Proving the ground-state spin of a linear bridge between formally e_g² and e_g³ ions as the hopping varies

The cluster has five orbitals and seven electrons, with model parameters in eV:
- ions A and B: orbitals z² and x²−y² at ε = −10; U = 6, J = 1
- ligand L: orbital z at ε = −3; U = 3
Each atom has Σ εᵢnᵢ + U Σ nᵢ↑nᵢ↓, plus Kanamori's (U − 5J/2)nᵢnⱼ − 2J Sᵢ·Sⱼ + J(c†ᵢ↑c†ᵢ↓cⱼ↓cⱼ↑ + h.c.) for each pair of its orbitals. The hopping −t Σσ (c†ᵢσ cⱼσ + h.c.) has t = 1 for A(z²)–L(z) and B(z²)–L(z).

Let H(λ) be this Hamiltonian with every hopping multiplied by λ. E(S) is the finite model's lowest energy with seven electrons and total spin S. Which spin is lowest at each point of 0.4 ≤ λ ≤ 1?

Lower bounds are rounded down, intervals where the spin is proved are rounded inwards, and those that contain a crossing outwards. Percentages come from the printed intervals.

Values on a grid prove nothing in between, but each E is a minimum of functions linear in λ, and so is concave. It therefore lies above the chord through any two lower bounds, between their points, and below the straight line ⟨H(λ)⟩ of any one trial state, whose slope is that state's hopping energy per unit λ. The lower bounds below come from verified Cholesky factorizations (the numbers of multiplets are 40 for S = 1/2 and 10 for S = 3/2; 0.05 s in all), and the lines from the lowest state at each point, rounded upwards.

λ | E(1/2) ≥ | line above E(1/2) | E(3/2) ≥ | line above E(3/2)
0.4 | −37.5062 | −36.9869 − 1.2979λ | −37.5657 | −36.9999 − 1.4142λ
0.7 | −37.9721 | −36.753 − 1.7414λ | −37.9900 | −36.9999 − 1.4142λ
0.75 | −38.0602 | −36.7225 − 1.7835λ | −38.0607 | −36.9999 − 1.4142λ
1 | −38.5300 | −36.5622 − 1.9676λ | −38.4143 | −36.9999 − 1.4142λ

The points were chosen one at a time, each near the middle of a long stretch that was still open. Using every interval's chords and the lines from its two ends, they decide this much:

point added | proved | share of the range left open
0.4 and 1 | S = 3/2 on (0.4, 0.603); S = 1/2 on (0.792, 1) | 32%
0.7 | S = 3/2 on (0.4, 0.739); S = 1/2 on (0.756, 1) | 2.8%
0.75 | S = 3/2 on (0.4, 0.7507); S = 1/2 on (0.7516, 1) | 0.15%

The quartet and the doublet cross somewhere in 0.7507 ≤ λ ≤ 0.7516. At λ = 0.75 their lines' slopes are −1.4142 and −1.7835, so raising λ favours the doublet.